The quadrupole moment Θ_zz of xenon difluoride from energy bounds alone

Xenon difluoride, XeF₂, is linear, in the order F–Xe–F along z. It has F–Xe = 1.99 Å. Ĥ is the Coulomb Hamiltonian of 10 electrons (34 more are frozen) in 8 orbitals: 2πg⁴ 6σg² 3πu⁴ of Hartree–Fock (RHF) in def2-TZVP (whose core potential replaces a further 28 electrons, not counted in the labels), and the span of their 3 most occupied MP2 natural virtuals. Its rounded integrals define a finite-basis problem, not the continuum one. Energies are in mEh, with totals counted from E(RHF) = −527.071 Eh. The Fock levels are 2πg −633, 6σg −545, 3πu −510, 5σu 180 and 3πg 746. Percentages are uncertified weights of vectors in excitations i → a of the RHF determinant (only the largest are listed).

ψ is the lowest of 178 ¹Ag states (in D₂h), and A is the quadrupole moment Θ_zz, ½Σq(3z² − r²) over all charges q, about the centre of nuclear charge (in ea₀²). Operators are projected on these states. Enclose ⟨A⟩ in ψ from the concavity of the lowest energy of Ĥ + λA, using a sharp floor under the second level and these trial states, found anew at each λ in fixed orbitals: configuration interaction truncated by excitation rank. Bounds are rounded outwards. Widths are taken from the printed bounds; other table entries, intermediate steps and diagnostics use unrounded values.

As exceptions, the worked example's bounds on ⟨A⟩, its δ, each λ* and ratios quoted in the text come from the printed numbers. The Ritz bound U is rounded up, and Temple's L down.

Shell by shell, RHF gives 79.773 (nuclei and frozen electrons) − 4×13.350 (2πg) − 2×13.118 (6σg) − 4×2.755 (3πu) ≈ −10.9. A's spectrum lies between A₋ = −28.1 and A₊ = 30.7. With ψ as a trial state, the lowest ¹Ag level of Ĥ + λ(A + 10.9) obeys E₀(λ) ≤ E₀(0) + λ(⟨A⟩ + 10.9). So ⟨A⟩ is enclosed by a Ritz bound U ≥ E₀(0) and Temple's L = E − σ²/(β − E) ≤ E₀(±λ), where E and σ are a trial state's mean energy and spread. β is the second level (at λ = 0, 91% 3πu² → 5σu²) rounded down, and is proved by an untimed Cholesky factorization after lifting the lowest state. λ is in mEh per ea₀².

CISDT (68 functions) has U = −44.30. At λ = 10, L = −42.074 − 40.677²/(657 + 42.074) ≈ −44.45, so ⟨A⟩ ≥ −10.9 + (−44.45 + 44.30)/10 ≈ −10.92. At λ = −10, L = −49.681 − 49.809²/(737 + 49.681) ≈ −52.84, so ⟨A⟩ ≤ −10.9 + (−44.30 + 52.84)/10 ≈ −10.04.
λ | E | σ | β | L | ⟨A⟩
−50 | −117.55 | 80.0 | 264 | −134.32 | ≤ −9.09
−20 | −58.74 | 55.4 | 669 | −62.96 | ≤ −9.96
−10 | −49.68 | 49.8 | 737 | −52.84 | ≤ −10.04
−5 | −46.57 | 47.3 | 727 | −49.47 | ≤ −9.86
−2 | −45.12 | 45.9 | 716 | −47.88 | ≤ −9.11
0 | −44.31 | 44.9 | 708 | −47.00 | –
2 | −43.63 | 44.0 | 699 | −46.24 | ≥ −11.87
5 | −42.83 | 42.7 | 684 | −45.34 | ≥ −11.11
10 | −42.07 | 40.7 | 657 | −44.45 | ≥ −10.92
20 | −42.55 | 37.0 | 600 | −44.69 | ≥ −10.92
50 | −57.11 | 29.6 | 405 | −59.02 | ≥ −11.20

Summed over excited states, the uncertified curvature −E₀″(0) is χ = 2×0.960²/972 (83% 6σg² → 5σu²) + 2×4.12²/1222 (89% 2πg → 3πg) + 2×0.874²/1301 (94% 6σg 3πu → 5σu 3πg) + … ≈ 0.0317. If the uncertainty δ = U − L(0) = 2.70 and χ stayed constant, ±λ would give a width of 2δ/λ + χλ, which is least, 0.83, at λ* = √(5.40/0.0317) ≈ 13. Of the actual 0.88, rounding aside, about 50% comes from the errors of L, 37% from curvature and the rest from the error of U. Upper bounds E cannot replace L: doing so at λ = ±0.5 would claim [−10.5354, −10.5197], and miss the true −10.5146.

For each trial space, trying round λ in a range set by λ*, the excitation gap and A's spread, and with the width in units of 0.370, the distance from RHF's −10.885 to the uncertified true −10.515:
trial | dimension | ms each | δ | λ* | best λ tried | lower | upper | width
RHF | 1 | <0.1 | 110 | 83 | 50, −20 | −17 | −4 | 35
CISD | 26 | 0.2 | 4.9 | 18 | ±20 | −11.2 | −9.9 | 3.5
CISDT | 68 | 0.3 | 2.7 | 13 | ±10 | −10.92 | −10.04 | 2.4
CISDTQ | 138 | 0.8 | 0.089 | 2.4 | ±2 | −10.60 | −10.43 | 0.46
CISDTQ5 | 166 | 1 | 0.0042 | 0.51 | ±0.5 | −10.531 | −10.498 | 0.089

From CISDT to CISDTQ5, δ shrinks 640-fold and the width 27-fold. The RHF value, −10.8854, is first excluded by CISDTQ, and CISDTQ5 proves that correlation in this space raises ⟨A⟩ by 0.354 to 0.388 ea₀². ⟨A⟩ is negative, as RHF is the first to prove. Of the uncertified shift, 0.370, changes of occupation (chiefly 2πg −0.007, 6σg −0.038, 3πu −0.012, 5σu +0.040 and 3πg +0.018) supply 0.262. The other 0.108 is off-diagonal, A_pq times the density matrix, with its largest term from 2πg–3πg (4×2.12×0.0128 ≈ 0.11).

Varying F–Xe, with new orbitals, CISDTQ5 gives:
F–Xe | RHF value | β − U | δ | λ | lower | upper
1.70 Å | −5.91 | 1092 | 0.0034 | ±0.5 | −5.750 | −5.724
1.99 Å | −10.89 | 753 | 0.0042 | ±0.5 | −10.531 | −10.498
2.30 Å | −15.27 | 463 | 0.0068 | ±0.5 | −14.270 | −14.210

So ⟨A⟩ falls at each step from 1.70 Å to 2.30 Å.